(s + p)⊗t₁ᵤ pseudo-Jahn–Teller model with anharmonicity: second level of a sector

A level |s⟩ (σz = −1) and three degenerate levels |i⟩ (σz = +1) are mixed by three degenerate vibrations aᵢ. Their number of quanta, N = Σaᵢ†aᵢ, has no cut-off, and in units of one quantum
H = N + 2.5σz + 0.2N(N − 1) + 0.6Σᵢ(|s⟩⟨i| + |i⟩⟨s|)(aᵢ + aᵢ†).
Enclose the second-lowest eigenvalue E among the states that H connects to |s⟩ with no quanta.

Bounds are rounded outwards (lower ones down, upper ones up). Gaps and percentage errors come from the printed numbers.

Rotations and reflections leave one state for each N: (Σaᵢ†²)ʲ on the starting state for N = 2j, and Σaᵢ†|i⟩⟨s| on that for N = 2j+1. Raising an |s⟩ state gives Σaᵢaᵢ† = N + 3 as the squared norm, and lowering it gives N. In this chain d(n) = ⟨n|H|n⟩ and β(n) = ⟨n−1|H|n⟩², counting sites from 0.
d(2j) = 2j − 2.5 + 0.2(2j)(2j−1) = 0.8j² + 1.6j − 2.5, β(2j) = 0.36(2j).
d(2j+1) = (2j+1) + 2.5 + 0.2(2j+1)(2j) = 0.8j² + 2.4j + 3.5, β(2j+1) = 0.36(2j+3).
Thus d = −2.5, 3.5, −0.1, 6.7, 3.9, 11.5, 9.5, 17.9, … and β = 0, 1.08, 0.72, 1.8, 1.44, 2.52, 2.16, 3.24, ….

For any weight q > 0, a link can lower the energy by at most qψ(n)² + (β/q)ψ(n−1)², by a completed square. So H ≥ diag R, with R(n) = d(n) − q(n) − β(n+1)/q(n+1) and q(0) = 0. For the tail, q(2j) = 2j and q(2j+1) = 2j+3 give
R(2j) = 0.8j² + 1.6j − 2.5 − 2j − 0.36 = 0.8j² − 0.4j − 2.86,
R(2j+1) = 0.8j² + 2.4j + 3.5 − (2j+3) − 0.36 = 0.8j² + 0.4j + 0.14.
Beyond site 5, R(n) ≥ R(6) = 3.14 ≥ x = −0.52, so there the pivots of H − x, eliminated inwards by p(n) = d(n) − x − β(n+1)/p(n+1), are at least q(n). From q(6) = 6, rounding down:
p(5): 12.02 − 2.16/6 → 11.66
p(4): 4.42 − 2.52/11.66 → 4.203
p(3): 7.22 − 1.44/4.203 → 6.877
p(2): 0.42 − 1.8/6.877 → 0.158
p(1): 4.02 − 0.72/0.158 → −0.537
p(0): −1.98 + 1.08/0.537 → 0.031
With one negative pivot, Sylvester's law of inertia allows at most one level below x, so E ≥ −0.52.

Cutting the chain after site 5 can only raise each level (Ritz). At x = −0.518, rounding up:
p(5): 12.018 → 12.018
p(4): 4.418 − 2.52/12.018 → 4.209
p(3): 7.218 − 1.44/4.209 → 6.876
p(2): 0.418 − 1.8/6.876 → 0.157
p(1): 4.018 − 0.72/0.157 → −0.567
p(0): −1.982 + 1.08/0.567 → −0.077
Two are negative, so E < −0.518.

Likewise, with more digits and enough sites to converge, for levels 1 to 3:
level | uncoupled | lower | upper
1 | −2.5 | −2.6837 | −2.6836
2 | −0.1 | −0.5195 | −0.5194
3 | 3.5 | 3.2097 | 3.2098
Levels 1 and 2 stay at least 2.16 apart.

Levels 1 to 3 have the mean spacing D ≈ 2.95. Each row is a separate certificate, whose pivots keep more digits than the worked ones.
last site kept | lower (pivots) | upper (chain cut there) | gap/D | time
1 | −2.46 (tail) | 3.68 | 2.1 | 3 ms
2 | −0.62 | −0.26 | 0.12 | 3 ms
3 | −0.521 | −0.507 | 0.0047 | 3 ms
4 | −0.5200 | −0.5188 | 4.1e-4 | 3 ms
6 | −0.51946827 | −0.51946784 | 1.5e-7 | 3 ms
7 | −0.5194680504 | −0.5194680463 | 1.4e-9 | 3 ms
(tail): set by the least R further out.

The uncertified eigenvector's largest weights are 92.1% on site 2, 3.5% on site 3 and 3.2% on site 1, with ⟨N⟩ ≈ 1.99 and ⟨σz⟩ ≈ −0.866. Second-order perturbation theory about site 2 gives −0.1 − 0.72/3.6 − 1.8/6.8 ≈ −0.565, which is too low by 1.5% of D.